Two bosons on a ring with two barriers

Two bosons (ħ = m = 1) move in the continuum on a ring of circumference 12, with −6 ≤ x ≤ 6, in the potential v(x) = 0.5χ[−3.25, −2.75] + χ[2.75, 3.25], where χ is 1 on its interval and 0 elsewhere. They have the Gaussian repulsion w(r) = 0.5 exp(−4r²) along the chord r = (12/π)|sin(πΔx/12)|. E is the lowest level without flux. What does a flux Φ of half a quantum do?

Bounds, including those on one-particle levels, are rounded outwards (lower ones down, upper ones up). Tabulated gaps come from the printed numbers.

The lowest one-particle levels are:
Φ | orbital | free wavenumber | energy to first order in v | certified at least
0 | 1 | 0 | 0 + 0.0625 | 0.0444
0 | 2, 3 | ±(1/6)π | 0.1371 + 0.0625 ± 0.0618 | 0.1377, 0.2403
0 | 4, 5 | ±(1/3)π | 0.5483 + 0.0625 ± 0.0597 | 0.5510, 0.6668
½ | 1, 2 | ±(1/12)π | 0.0343 + 0.0625 ± 0.0208 | 0.0667, 0.0862
Dropping w gives E ≥ 2 × 0.0444 = 0.0888.

A preliminary trial state gives E ≤ 0.12. Bazley's inequality w ≥ P[P(w + c)⁻¹P]⁻¹P − c holds for any projection P and shift c > 0. If P keeps the orbital products with energy under the cutoff 0.12 + c, all others stay at or above 0.12, and a finite matrix gives the bound. For the orbitals (1,1) alone, ⟨w⟩ ≈ 0.040 would become 1/6.070 − 0.15 ≈ 0.015 at c = 0.15. The cutoff 0.27 keeps (1,1) and (1,2), where 1/(w + 0.15) ≈ [[6.070, 0], [0, 5.407]]. From unrounded entries and orbital energies, H becomes [[0.1035, 0], [0, 0.2171]], which gives 0.103. The best trial state's main configurations in the first eight orbitals have these uncertified weights.
orbitals | energy | in that matrix's lowest state | in the best trial state
(1,1) | 2 × 0.0444 = 0.0888 | 1.0000 | 0.9635
(2,2) | 2 × 0.1377 = 0.2754 | left out | 0.0307
(3,3) | 2 × 0.2403 = 0.4806 | left out | 0.0037
(1,3) | 0.0444 + 0.2403 = 0.2847 | left out | 0.0007
(4,4) | 2 × 0.5510 = 1.1020 | left out | 0.0006
(5,5) | 2 × 0.6668 = 1.3336 | left out | 0.0003
all others | – | under 0.0005 | 0.0005

Rayleigh–Ritz gives upper bounds, and gaps are relative to w's effect, 0.0275.
c | cutoff | states | lower | upper | gap | time
0.15 | 0.27 | 2 | 0.103 | 0.129 | 95% | 40 ms
0.3 | 0.42 | 5 | 0.108 | 0.121 | 47% | 50 ms
1 | 1.12 | 13 | 0.1141 | 0.1176 | 13% | 50 ms
3 | 3.12 | 38 | 0.11592 | 0.11665 | 2.7% | 60 ms
10 | 10.12 | 121 | 0.116292 | 0.116354 | 0.23% | 70 ms
30 | 30.12 | 351 | 0.116311 | 0.116323 | 0.044% | 0.22 s
So 0.116311 ≤ E ≤ 0.116323. Even without w, the enclosures of the orbital energies would leave a gap of 9.6×10⁻⁶. The trial state has ⟨w⟩ ≈ 0.0183 and largest natural occupations 1.928, 0.062, 0.008, 0.001.

The same method encloses the other state.
state | bound without w | main orbitals and weight | lower | upper | minus E
lowest level at Φ = ½ | 0.1334 | (1,1), 77% | 0.1587573 | 0.1587645 | [0.0424343, 0.0424535]
The flux raises the ground state by between 0.0424343 and 0.0424535.

Other repulsions give:
w | ground state at Φ = 0 | at Φ = ½ | shift
0.05 exp(−4r²) | [0.09265, 0.09267] | [0.13812, 0.13814] | [0.04545, 0.04549]
0.125 exp(−4r²) | [0.09785, 0.09787] | [0.14370, 0.14372] | [0.04583, 0.04587]
0.25 exp(−4r²) | [0.10523, 0.10525] | [0.15048, 0.15050] | [0.04523, 0.04527]
0.75 exp(−4r²) | [0.12403, 0.12405] | [0.16377, 0.16378] | [0.03972, 0.03975]